Ising model on the centred square lattice: how to share the energy among clusters

The infinite centred square lattice consists of the integer points (x, y), of type A where x + y is even and B where it is odd, with metric R² = x² + y². Each site has a spin σ = ±1, and H = Σ J σᵢσⱼ − Σ h σᵢ, counting each pair once, with couplings labelled by symmetry class.

class | R² | example | pairs per site
1 | 1 | (0,0) to (1,0), A–B | 2
2 | 2 | (0,0) to (1,1), A–A | 1
2′ | 2 | (1,0) to (0,1), B–B | 1

Bound the ground-state energy per site, E₀, for (J₁, J₂, J₂′, h) = (3, 2, 1, 4), (3, −2, 2, 10) and (4, 4, 3, 20).

With spatial averages M = ⟨σ⟩ and C = ⟨σᵢσⱼ⟩, the energy per site is E = 2J₁C₁ + J₂C₂ + J₂′C₂′ − (1/2)hM_A − (1/2)hM_B. If a cluster's energy ε averages to E over its symmetry images, then E₀ ≥ min ε. Equal shares divide each coefficient by the number of such terms in the cluster. Optimized shares, from a linear program, move weight between terms that are congruent under the lattice's symmetries. Consistent marginals also allow differences of congruent products that are not in H, which average to zero too. Every bound is checked exactly on all states. The clusters need not be nested, and a site's letter also stands for its value.

sites | cluster | terms in M_A, M_B, C₁, C₂, C₂′ | states up to symmetry
4 | a (0,0), b (1,0), c (0,1), d (1,1) | 2, 2, 4, 1, 1 | 9
9 | a (0,−1), b (1,−1), c (2,−1), d (0,0), e (1,0), f (2,0), g (0,1), k (1,1), l (2,1) | 4, 5, 12, 4, 4 | 102
10 | a (1,−1), b (2,−1), c (0,0), d (1,0), e (2,0), f (−1,1), g (0,1), k (1,1), l (−1,2), m (0,2) | 6, 4, 12, 7, 3 | 312
13 | a (1,−2), b (0,−1), c (1,−1), d (2,−1), e (−1,0), f (0,0), g (1,0), k (2,0), l (3,0), m (0,1), o (1,1), p (2,1), r (1,2) | 4, 9, 16, 4, 12 | 1236

The 4-site cluster can be checked by hand. The table below lists its states up to symmetry, with their sums of the terms in M_A, M_B, C₁, C₂, C₂′, and their energies.
For (3, 2, 1, 4), equal shares for (M_A, M_B, C₁, C₂, C₂′) are (−1, −1, 3/2, 2, 1), which gives ε₁ ≥ −3.
For (3, −2, 2, 10), equal shares are (−5/2, −5/2, 3/2, −2, 2), which gives ε₂ ≥ −9.
For (4, 4, 3, 20), equal shares are (−5, −5, 2, 4, 3), which gives ε₃ ≥ −11.

abcd | sums of its terms | 2ε₁ | 2ε₂ | ε₃
++++ | 2, 2, 4, 1, 1 | 10 | −8 | −5
+++− | 0, 2, 0, −1, 1 | −6 | −2 | −11
++−+ | 2, 0, 0, 1, −1 | −2 | −18 | −9
++−− | 0, 0, 0, −1, −1 | −6 | 0 | −7
+−−+ | 2, −2, −4, 1, 1 | −6 | −12 | −1
+−−− | 0, −2, 0, −1, 1 | 2 | 18 | 9
−++− | −2, 2, −4, 1, 1 | −6 | −12 | −1
−+−− | −2, 0, 0, 1, −1 | 6 | 2 | 11
−−−− | −2, −2, 4, 1, 1 | 26 | 32 | 35

For (3, 2, 1, 4), take σ = −1 on type A and σ = +1 on type B. Its moments (M_A, M_B, C₁, C₂, C₂′) are (−1, 1, −1, 1, 1), so E₀ ≤ −3. The table gives a lowest state of each cluster under equal shares, and its lower bounds. Gaps, in brackets, are relative to the ordering energy (a uniformly random configuration’s energy minus this one’s), 3. Consistent marginals gain nothing over optimized shares on these clusters. An entry “same” repeats the bound to its left.

sites | lowest state | equal | optimized
4 | +++− | −3 | same
9 | +++−−−+++ | −21/5 (40%) | −3
10 | +++−−−+++− | −76/21 (21%) | −3
13 | ++−+−+−+−+−++ | −9/2 (50%) | −3

So E₀ = −3. On 9 sites equal shares pick +++−−−+++, which, averaged over the cluster's symmetries, gives ⟨e⟩ = −1 but ⟨a⟩ = 1, although these are congruent.

For (3, −2, 2, 10), take σ = −1 only at (1,0), with periods (2,0), (0,2) (4-site √2×√2 cell). Its moments are (1, 0, 0, 1, −1), so E₀ ≤ −9. Gaps, in brackets, are relative to the ordering energy, 9. Consistent marginals gain nothing over optimized shares on these clusters.

sites | lowest state | equal | optimized
4 | ++−+ | −9 | same
9 | ++++−++++ | −10 (11%) | −9
10 | +++−++−+++ | −29/3 (7.4%) | −9
13 | +−+−++−++−+−+ | −91/9 (12%) | −9

So E₀ = −9.

For (4, 4, 3, 20), take σ = −1 only at (0,0), with periods (2,0), (0,2) (4-site √2×√2 cell). Its moments are (0, 1, 0, −1, 1), so E₀ ≤ −11. Gaps, in brackets, are relative to the ordering energy, 11. Consistent marginals gain nothing over optimized shares on these clusters.

sites | lowest state | equal | optimized
4 | +++− | −11 | same
9 | +++−−−+++ | −13 (18%) | −11
10 | +++−+−+−++ | −232/21 (0.43%) | −11
13 | +++++−+−+++++ | −11 | same

So E₀ = −11.

The linear programs for the two largest clusters took 0.1 s on 10 sites and 0.6 s on 13 sites.